Bounds on the spread of a π₁ hole in 3-fluorothiophene

3-Fluorothiophene, C₄H₃FS, is the planar ring S–CH–C(F)–CH–CH, numbered 1 to 5 in that order, with F6 on C3. The ring atoms lie on a circle in the yz plane, with z pointing from its centre to S1 and numbers increasing from +z towards +y, and outside bonds are radial. It has S1–C2 = 1.72, C2–C3 = 1.38, C3–C4 = 1.42, C4–C5 = 1.38, C5–S1 = 1.72, C3–F6 = 1.34 and C–H = 1.09 Å. Ĥ is the Coulomb Hamiltonian of 8 π electrons (44 more are frozen) in 6 orbitals: π₁² π₂² π₃² π₄² of Hartree–Fock (RHF) in cc-pVDZ, and the 2 virtual π combinations closest to the STO-3G space. Its rounded integrals define a finite-basis problem, not the continuum one. Energies are in eV, with totals counted from E(RHF) = −650.160 Eh. The Fock levels are π₁ −18.91 (84% on F6), π₂ −14.38 (33% on S1), π₃ −9.53 (42% on S1), π₄ −9.16 (35% on C2), π₅ 5.51 (33% on C5) and π₆ 9.28 (37% on C3). Percentages are uncertified weights of orbitals on atoms and, below, of vectors in excitations i → a of the RHF determinant (only the largest are listed).

ψ is the lowest of 105 ¹A′ states (in Cs). An electron is suddenly removed from π₁. Bound the probability F(t) that the ion is left less than t above ψ, from k Lanczos steps on the normalized hole state. Their diagonal and off-diagonal elements a_k and b_k are fixed by its first 2k energy moments (ψ comes from an untimed, verified diagonalization). Bounds are rounded outwards. Widths are taken from the printed bounds; other table entries, intermediate steps and diagnostics use unrounded values.

The π₁ spin orbital has occupation 0.9987, and its hole spreads over 210 ²A″ states with mean a₁ = 18.922, against Koopmans' 18.91. The variance, b₁² = 3.707², is 35% π₁ π₄ → π₆, 15% π₁ π₃ → π₅ and 13% π₁² → π₆. By Cantelli, F(15) ≤ 3.707²/(3.707² + 3.922²) ≈ 0.472 and F(27) ≥ 8.078²/(3.707² + 8.078²) ≈ 0.826.

With a₂ = 39.543 and b₂ = 11.760, the orthonormal polynomials at t = 21 are p₁ = 2.078/3.707 = 0.5606 and p₂ = (−18.543×0.5606 − 3.707)/11.760 = −1.1992. So a line at 21 can hold at most 1/(1 + 0.5606² + 1.1992²) ≈ 0.364. It does so when the Lanczos matrix is extended to 3×3 with the diagonal element 21 − 11.760×0.5606/(−1.1992) ≈ 26.5, which gives the rounded weights 0.6236 at 17.1, 0.3633 at 21 and 0.0130 at 46.8. By the Chebyshev–Markov–Stieltjes inequalities, its weight below t, without and with that line, encloses the true one: F(21) is in [0.623, 0.987]. No gap is needed.

The chain goes on with (a, b) = (41.5, 9.5), (40.7, 19.0), …, and 32 steps take 2 ms. The table bounds F(t), and its last row the most that any cell of a fine partition of the energy axis can hold:
t | k = 1 | k = 2 | k = 4 | k = 8 | k = 16 | k = 32
15 | [0, 0.472] | [0, 0.176] | [0, 0.025] | [0, 0.015] | [0, 0.003] | [0, 0.001]
17 | [0, 0.789] | [0, 0.579] | [0, 0.245] | [0, 0.168] | [0, 0.085] | [0.002, 0.011]
18 | [0, 0.942] | [0, 0.925] | [0, 0.923] | [0.001, 0.913] | [0.060, 0.834] | [0.336, 0.624]
19 | [0, 1] | [0.094, 0.985] | [0.523, 0.949] | [0.643, 0.940] | [0.708, 0.935] | [0.833, 0.930]
20 | [0.077, 1] | [0.405, 0.986] | [0.763, 0.954] | [0.821, 0.944] | [0.888, 0.936] | [0.920, 0.931]
21 | [0.239, 1] | [0.623, 0.987] | [0.837, 0.958] | [0.870, 0.949] | [0.918, 0.937] | [0.926, 0.934]
23 | [0.547, 1] | [0.812, 0.989] | [0.886, 0.968] | [0.904, 0.959] | [0.928, 0.941] | [0.933, 0.937]
27 | [0.826, 1] | [0.913, 0.993] | [0.920, 0.989] | [0.933, 0.978] | [0.940, 0.971] | [0.949, 0.967]
any one line | ≤ 1 | ≤ 0.98 | ≤ 0.94 | ≤ 0.92 | ≤ 0.78 | ≤ 0.52

Diagonalization (uncertified) finds the main lines 0.38 at 17.60 (36% π₁ hole), 0.057 at 17.65 (26% π₃ π₄ → π₅), 0.26 at 18.24 (25% π₁ hole) and 0.23 at 18.75 (21% π₁ hole). The widest interval left, at t = 18, is 0.24 eV from the line at 18.24. By k = 32, at least 48% of the π₁ hole is provably outside its strongest line.

For each hole, the same bounds on F at a window's two ends bound the weight in it:
hole | occupation | a₁ | b₁ | k | heaviest Ritz line | window | weight in it
π₁ | 0.999 | 18.92 | 3.71 | 32 | 0.426 at 17.59 | 16 to 20 | [0.918, 0.929]
π₂ | 0.989 | 14.57 | 2.81 | 32 | 0.704 at 12.96 | 11 to 15 | [0.703, 0.704]
π₃ | 0.982 | 9.89 | 2.76 | 32 | 0.766 at 9.34 | 7 to 11 | [0.948, 0.949]
π₄ | 0.967 | 9.78 | 2.77 | 32 | 0.776 at 9.11 | 7 to 11 | [0.939, 0.940]